A relativistic kinetic energy with a quartic potential on the line

(a) A particle on the line has H = √(p² + M²) + V with M = 0 and V = 4x⁴ − 4|x|³ + 4x² (ħ = c = 1). Enclose its lowest energy E₀ among odd states.
(b) As in (a), with M = 1/2.
(c) As in (a), with M = 2.

Bounds are rounded outwards (lower ones down, upper ones up), and Kato's constant is rounded down. Gaps and percentages come from the rounded numbers as printed.

(a) Writing ψ = xf(|x|) makes f a radial function in 3 dimensions, on which |p| acts as it does there. As e^(−t|p|) preserves positivity, Barta's |p| ≥ (|p|φ)/φ holds for φ > 0. On the Poisson kernel b(b² + x²)^(−2), and on its integral over b, |p| acts as −∂/∂b. Take x > 0, since all terms are even.

Kato's inequality has the constant 2/π > 5/8 here, so |p| ≥ (5/8)/x. With U = V + (5/8)/x,
  x(U − 15/8) = 4x⁵ − 4x⁴ + 4x³ − 15x/8 + 5/8 = (x − 1/2)²(4x³ + 5x/2 + 5/2) + x³/2 ≥ 0
so E₀ ≥ 15/8 = 1.875.

φ = (1/4 + x²)^(−1) gives |p| ≥ 1/(1/4 + x²). With U = V + 1/(1/4 + x²),
  (4x² + 1)(U − 67/25) = 16x⁶ − 16x⁵ + 20x⁴ − 4x³ − 168x²/25 + 33/25 = 16x⁴(x − 1/2)² + x(x − 3/5)²(16x + 76/5) + (144/25)(x − 19/40)² + 51/2500 ≥ 0
so E₀ ≥ 67/25 = 2.68.

φ = (16/25 + x²)^(−2) gives |p| ≥ (12/5 − 5x²/4)/(16/25 + x²). With U = V + (12/5 − 5x²/4)/(16/25 + x²),
  (25x² + 16)(U − 3) = 100x⁶ − 100x⁵ + 164x⁴ − 64x³ − 169x²/4 + 12 = (x − 3/5)²(100x⁴ + 20x³ + 152x² + 1000x/9 + 100/3) + 4x³/45 + 303x²/100 ≥ 0
so E₀ ≥ 3.

Upper bound. The state f = e^(−a²x²/2) has ⟨H⟩ = 2a/√π + 15/a⁴ − 16/(√π·a³) + 6/a². That is least near a = 2.20, and a = 7/3 gives E₀ ≤ 14/(3√π) + 1215/2401 − 432/(343√π) + 54/49 < 3.531.

So 3.000 ≤ E₀ ≤ 3.531, a gap of 15% of the height above M + min V (3.51). Numerically (uncertified) E₀ ≈ 3.5141. On the same scale the lower bounds 1.875, 2.680 and 3.000 miss it by 47%, 24% and 15%, and the upper by 0.48%.

(b) By Cauchy–Schwarz, √(p² + M²) ≥ k|p| + M√(1 − k²) for 0 ≤ k ≤ 1.

Kato's inequality has the constant 2/π > 5/8 here, so |p| ≥ (5/8)/x. With k = 12/13 and U = V + (12/13)((5/8)/x),
  x(U − 15/8) = 4x⁵ − 4x⁴ + 4x³ − 15x/8 + 15/26 = x(x − 1/2)²(4x² + 3) + 3(x − 7/16)² + 9/3328 ≥ 0
so E₀ ≥ 15/8 + 5/26 = 215/104 > 2.06.

φ = (1/4 + x²)^(−1) gives |p| ≥ 1/(1/4 + x²). With k = 24/25 and U = V + (24/25)(1/(1/4 + x²)),
  (4x² + 1)(U − 13/5) = 16x⁶ − 16x⁵ + 20x⁴ − 4x³ − 32x²/5 + 31/25 = 16x⁴(x − 1/2)² + x(x − 3/5)²(16x + 76/5) + (152/25)(x − 9/20)² + 11/1250 ≥ 0
so E₀ ≥ 13/5 + 7/50 = 137/50 = 2.74.

φ = (9/16 + x²)^(−2) gives |p| ≥ (9/4 − 4x²/3)/(9/16 + x²). With k = 24/25 and U = V + (24/25)((9/4 − 4x²/3)/(9/16 + x²)),
  (16x² + 9)(U − 73/25) = 64x⁶ − 64x⁵ + 100x⁴ − 36x³ − 156x²/5 + 207/25 = 64x⁴(x − 1/2)² + 84(x² − 3x/14 − 1/4)² + (243/35)(x − 35/54)² + 17/150 ≥ 0
so E₀ ≥ 73/25 + 7/50 = 153/50 = 3.06.

Upper bound. The state f = e^(−a²x²/2) has ⟨H⟩ ≤ √(3a²/2 + 1/4) + 15/a⁴ − 16/(√π·a³) + 6/a², by concavity of the root. That is least near a = 2.17, and a = 7/3 gives E₀ ≤ √303/6 + 1215/2401 − 432/(343√π) + 54/49 < 3.80.

So 3.06 ≤ E₀ ≤ 3.80, a gap of 24% of the height above M + min V (3.08). Numerically (uncertified) E₀ ≈ 3.575. On the same scale the lower bounds 2.06, 2.74 and 3.06 miss it by 49%, 27% and 17%, and the upper by 7.3%.

(c) Kato's inequality has the constant 2/π > 5/8 here, so |p| ≥ (5/8)/x. With k = 3/5 and U = V + (3/5)((5/8)/x),
  x(U − 7/5) = 4x⁵ − 4x⁴ + 4x³ − 7x/5 + 3/8 = 4x³(x − 1/2)² + (x − 2/5)²(3x + 82/35) + (2/35)(x − 1/20)² ≥ 0
so E₀ ≥ 7/5 + 8/5 = 3.

φ = (1/4 + x²)^(−1) gives |p| ≥ 1/(1/4 + x²). With k = 4/5 and U = V + (4/5)(1/(1/4 + x²)),
  (4x² + 1)(U − 7/3) = 16x⁶ − 16x⁵ + 20x⁴ − 4x³ − 16x²/3 + 13/15 = (x − 1/2)²(16x⁴ + 16x² + 12x + 11/6) + (5/6)(x − 7/10)² ≥ 0
so E₀ ≥ 7/3 + 6/5 = 53/15 > 3.53.

φ = (16/25 + x²)^(−2) gives |p| ≥ (12/5 − 5x²/4)/(16/25 + x²). With k = 4/5 and U = V + (4/5)((12/5 − 5x²/4)/(16/25 + x²)),
  (25x² + 16)(U − 13/5) = 100x⁶ − 100x⁵ + 164x⁴ − 64x³ − 26x² + 32/5 = x(x − 1/2)²(100x³ + 139x + 75) + (57/4)(x − 25/38)² + 353/1520 ≥ 0
so E₀ ≥ 13/5 + 6/5 = 19/5 = 3.8.

Upper bound. The state f = e^(−a²x²/2) has ⟨H⟩ ≤ √(3a²/2 + 4) + 15/a⁴ − 16/(√π·a³) + 6/a², by concavity of the root. That is least near a = 2.27, and a = 7/3 gives E₀ ≤ √438/6 + 1215/2401 − 432/(343√π) + 54/49 < 4.39.

So 3.80 ≤ E₀ ≤ 4.39, a gap of 26% of the height above M + min V (2.27). Numerically (uncertified) E₀ ≈ 4.273. On the same scale the lower bounds 3.00, 3.53 and 3.80 miss it by 56%, 33% and 21%, and the upper by 5.2%.